Zero-point energy of ¹⁰⁷Ag¹⁶O from local energies

The ²Σ⁺ state of ¹⁰⁷Ag¹⁶O, not rotating and with electron spin ignored, is modelled in cm⁻¹ on the whole line by

H = −3.102 d²/dx² + V, V = 19850y² − 600y³ + 3300y⁴, y = 1 − e⁻ˣ < 1.

Here x = 1.6(r − 1.95) for a bond length r in Å, and the reduced mass 13.913 u gives the kinetic coefficient K = 3.102. V was fitted to CCSD(T)/def2-TZVPP energies from 1.70 to 2.36 Å (rms error 3 cm⁻¹ about its unrounded minimum) and made to keep a single well outside that range; the rounded numbers define H.

Enclose the lowest eigenvalue E₀, and test the spectroscopic formulas for ¹⁰⁷Ag¹⁶O against it. All claims are about this model, not about experiment.

Bounds, including any figure marked "at least", are rounded outwards (lower ones down, upper ones up). Slacks and percentages come from the printed numbers.

Expanding, V = 19850(x² − 1.03x³ + 0.7949x⁴ + …). Perturbation theory then gives levels Y₀₀ + ωₑ(v + ½) − ωₑxₑ(v + ½)², with ωₑ = 2√(3.102·19850) = 496.28500, ωₑxₑ = 2.47441 and Dunham's constant Y₀₀ = 0.20449.

A Morse curve D(y − η)² has levels (2v + 1)√(KD)(1 − η) − K(v + ½)². With D = 19860 and η = 8.6×10⁻⁵, V minus that curve is about −0.0001469 + 3.416y − 10y² − 600y³ + 3300y⁴, which is at least −0.107 (lowest at y = −0.043). So

E₀ ≥ √(3.102·19860)·0.999914 − 3.102/4 − 0.107 ≥ 247.30.

For A = d/dx + W(y), H = K A†A + U with U = V − KW² + K(1 − y)dW/dy, so E₀ ≥ min U. A linear W repeats the Morse comparison. A term wy² in W would cancel the −600y³ at w ≈ −1.21, and keeps U bounded below for |w| < √(3300/3.102) = 32.6. Take

W = −0.515 + 80.08y − 1.2y²,
U ≈ 247.585 + 0.007445y − 38.91y² − 3.82y³ + 3296y⁴.

U has minima 247.472 at y = −0.076 and 247.469 at y = 0.077, so E₀ ≥ 247.46. That removes 38% of the Morse bound's slack. It is still 0.27 under the best upper bound below, 247.7251496. In an uncertified grid solution the discarded K⟨A†A⟩ accounts for 0.00076 cm⁻¹, and the rest is the mean of U above the bound.

From above, take φ = exp(−79.68x − 80.2e⁻ˣ). Integrating by parts, 160.4⟨yⁿ⁺¹⟩ = (1.04 − n)⟨yⁿ⟩ + n⟨yⁿ⁻¹⟩, so ⟨y⟩ = 0.006484, ⟨y²⟩ = 0.00623603087, ⟨y³⟩ = 4.3522×10⁻⁵ and ⟨y⁴⟩ = 0.000116102. The kinetic energy is 3.102·79.68/2, and

E₀ ≤ ⟨H⟩ ≈ 123.583680 + 123.785213 − 0.026113 + 0.383137, at most 247.72592.

The local energy Hφ/φ ≈ 247.942 + 9.951y − 102.2y² − 600y³ + 3300y⁴ has variance σ² = 1.3601. Also V ≥ 19900y² − 2, which puts E₁ above 736.3. Temple's inequality, E₀ ≥ ⟨H⟩ − σ²/(E₁ − ⟨H⟩), then lowers ⟨H⟩ by 1.3601/(736.3 − 247.72592) ≈ 0.002784, to E₀ ≥ 247.72313.

Now multiply φ by a polynomial F(y). Any positive ψ gives Barta's bound E₀ ≥ min Hψ/ψ, which is the factorization with W = −ψ′/ψ; a linear program chooses F for it. Temple's bound uses the F of lowest energy (Ritz's). Each slack is the distance below 247.7251496, relative to the anharmonic shift |E₀ − ωₑ/2| = 0.417.

degree ≤ | Barta | slack | Temple | slack | Ritz (upper) | time
0 | 246.31 | 339% | 247.72313 | 0.48% | 247.72592 | 200 ms
2 | 247.24 | 116% | 247.7233 | 0.44% | 247.72578 | 400 ms
4 | 247.49 | 56% | 247.725133 | 0.0040% | 247.7251532 | 500 ms
6 | 247.7186 | 1.6% | 247.7251494 | 4.8×10⁻⁵% | 247.7251496 | 600 ms
8 | 247.72470 | 0.11% | 247.7251495 | 2.4×10⁻⁵% | 247.7251496 | 1.3 s

Barta's certificate for degree ≤ 4 is F = 1 − 0.0047y + 0.06y² + 0.453y³ + 0.16y⁴. Its local energy dips to 247.494 at y = −0.073 and 247.495 at y = 0.070, while φ has an rms width of 0.079 in y. Sturm's theorem shows that neither F nor (H − 247.49)(Fφ)/φ has a root with y ≤ 1.

Barta's bound passes Temple's for φ alone at degree 8. For ¹⁰⁷Ag¹⁶O the best enclosure is 247.7251495 ≤ E₀ ≤ 247.7251496 cm⁻¹. Hence ωₑ/2 = 248.143 is too high by at least 0.41, ωₑ/2 − ωₑxₑ/4 = 247.524 is too low by at least 0.20 and ωₑ/2 − ωₑxₑ/4 + Y₀₀ = 247.72839 is too high by at least 0.0032.

Gaps and ratios use the printed bounds unless stated. Intermediate decimals and uncertified values are each rounded from full precision, but the tested formulas use the printed constants. The final lower bound is the table's at degree 8, and the worked certificates are lower rungs.